The ground-state spin of Fe₁₇ as a ring of 17 with third-neighbour bonds

All 17 sites are Fe³⁺ (s = 5/2). H = Σ J Sᵢ·Sⱼ over 34 bonds (model values, cm⁻¹):
J = 20 on 1–4, 1–15, 2–5, 2–16, 3–6, 3–17, 4–7, 5–8, 6–9, 7–10, 8–11, 9–12, 10–13, 11–14, 12–15, 13–16, 14–17
J = 10 on the path 1–2–…–17, 1–17
Without diagonalizing, which total spin from 1/2 to 85/2 has the least energy E(S)? M is the total Sᶻ.

Bounds are rounded outwards (lower ones down, upper ones up) unless marked “about”. Differences and the percentage come from the printed bounds.

Lieb–Mattis fails on the loop 1–2–3–6–9–12–15–1, with its 7 antiferromagnetic bonds. A best collinear state turns 2, 4, 6, 8, 10, 12, 14, 16 down and frustrates 1–15, 1–17, 2–16, 3–17, for an energy −3187.5 + 2×437.5 = −2312.5 and |M| = 5/2. A matrix-product state certifies E(1/2) ≤ −3127.4. Any sector with a lower bound above that is out.

Split H − 120M into solvable pieces and their symmetry images, whose minima add up to a lower bound. S(A) sums the spins on the sites A, and a ⊗ b → c gives the sizes of two spins and of their sum. M′ is a piece's own M:
  10 S₁·S₄ − 20M′ is least at 5/2 ⊗ 5/2 → 1: 10×(−7.75) − 20×1 = −97.5 [17 images]
  5 S(1,3)·S(4,17) − 20M′ is least at 5 ⊗ 5 → 3: 5×(−24) − 20×3 = −180 [17 images]
Bonds in several pieces get their full J: 2×5 = 10 on 1–2; 10 + 2×5 = 20 on 1–4 (and bonds equivalent by symmetry). The pieces' fields total 6×20 = 120 on every site. The sum is −17×97.5 − 17×180 = −4717.5, so at M = S, E(S) ≥ −4717.5 + 120S. That reaches −3127.4 at S ≈ 13.25, and excludes S ≥ 27/2.

A moment bound minimizes ⟨H⟩ requiring only ⟨O†O⟩ ≥ 0 for spin polynomials O of a given degree (at degree 3, scalars and vectors on connected sites), and that S² acts as S(S+1) in the moments used. Optimality adds two facts about a sector's lowest state: ⟨[H, Sᵢ·Sⱼ×Sₖ]⟩ = 0, and ⟨[O, [H, O]]⟩ ≥ 0 for O = Σ c Sᵢ·Sⱼ. Certified bounds on E(S) (costs are for S = 1/2), with a dash where one wasn't run:
S | multiplets | degree 1 (8 moments, <0.1 s) ≥ | degree 2 (332, 0.4 s) ≥ | + optimality (332, 0.7 s) ≥ | + degree 3 (2379, 16 s) ≥ | trial ≤
1/2 | 1.8×10¹⁰ | −3989.1 | −3164.7 | −3156.0 | −3135.3 | −3127.4
3/2 | 3.5×10¹⁰ | −3979.1 | −3155.0 | −3146.2 | −3126.2 | −3110.0
5/2 | 5.1×10¹⁰ | −3962.4 | −3138.4 | −3129.5 | −3109.5 | –
7/2 | 6.3×10¹⁰ | −3939.0 | −3115.2 | – | – | –
9/2 | 7.3×10¹⁰ | −3908.9 | −3085.1 | – | – | –
11/2 | 7.8×10¹⁰ | −3872.1 | −3048.1 | – | – | –
13/2 | 8.1×10¹⁰ | −3828.6 | −3004.1 | – | – | –
15/2 | 8.0×10¹⁰ | −3778.5 | −2953.2 | – | – | –
17/2 | 7.6×10¹⁰ | −3721.7 | −2895.4 | – | – | –
19/2 | 7.1×10¹⁰ | −3658.1 | −2830.6 | – | – | –
21/2 | 6.3×10¹⁰ | −3587.9 | −2758.8 | – | – | –
23/2 | 5.5×10¹⁰ | −3511.0 | −2679.9 | – | – | –
25/2 | 4.7×10¹⁰ | −3427.5 | −2594.1 | – | – | –
The spins not listed are already excluded.

Degree 1 removes none; degree 2 removes S = 7/2 to 25/2; optimality removes none; degree 3 removes S = 3/2 and 5/2. E(1/2) is enclosed to 7.9 cm⁻¹ (0.25% of 3127.4). So the ground state has S = 1/2, and not the collinear 5/2. The lowest level of another spin lies between −3126.2 + 3127.4 = 1.2 and −3110 + 3135.3 = 25.3 cm⁻¹ higher. In H − hM, no higher spin crosses before h = 1.2 cm⁻¹, about 1.3 T at g = 2 (0.9337 cm⁻¹ per tesla).

Uncertified, symmetrized ⟨Sᵢ·Sⱼ⟩ at S = 1/2 in the last relaxation (trial state in brackets), for one bond of each symmetry class: −6.40 (−6.44) on 1–2, −6.02 (−5.98) on 1–4.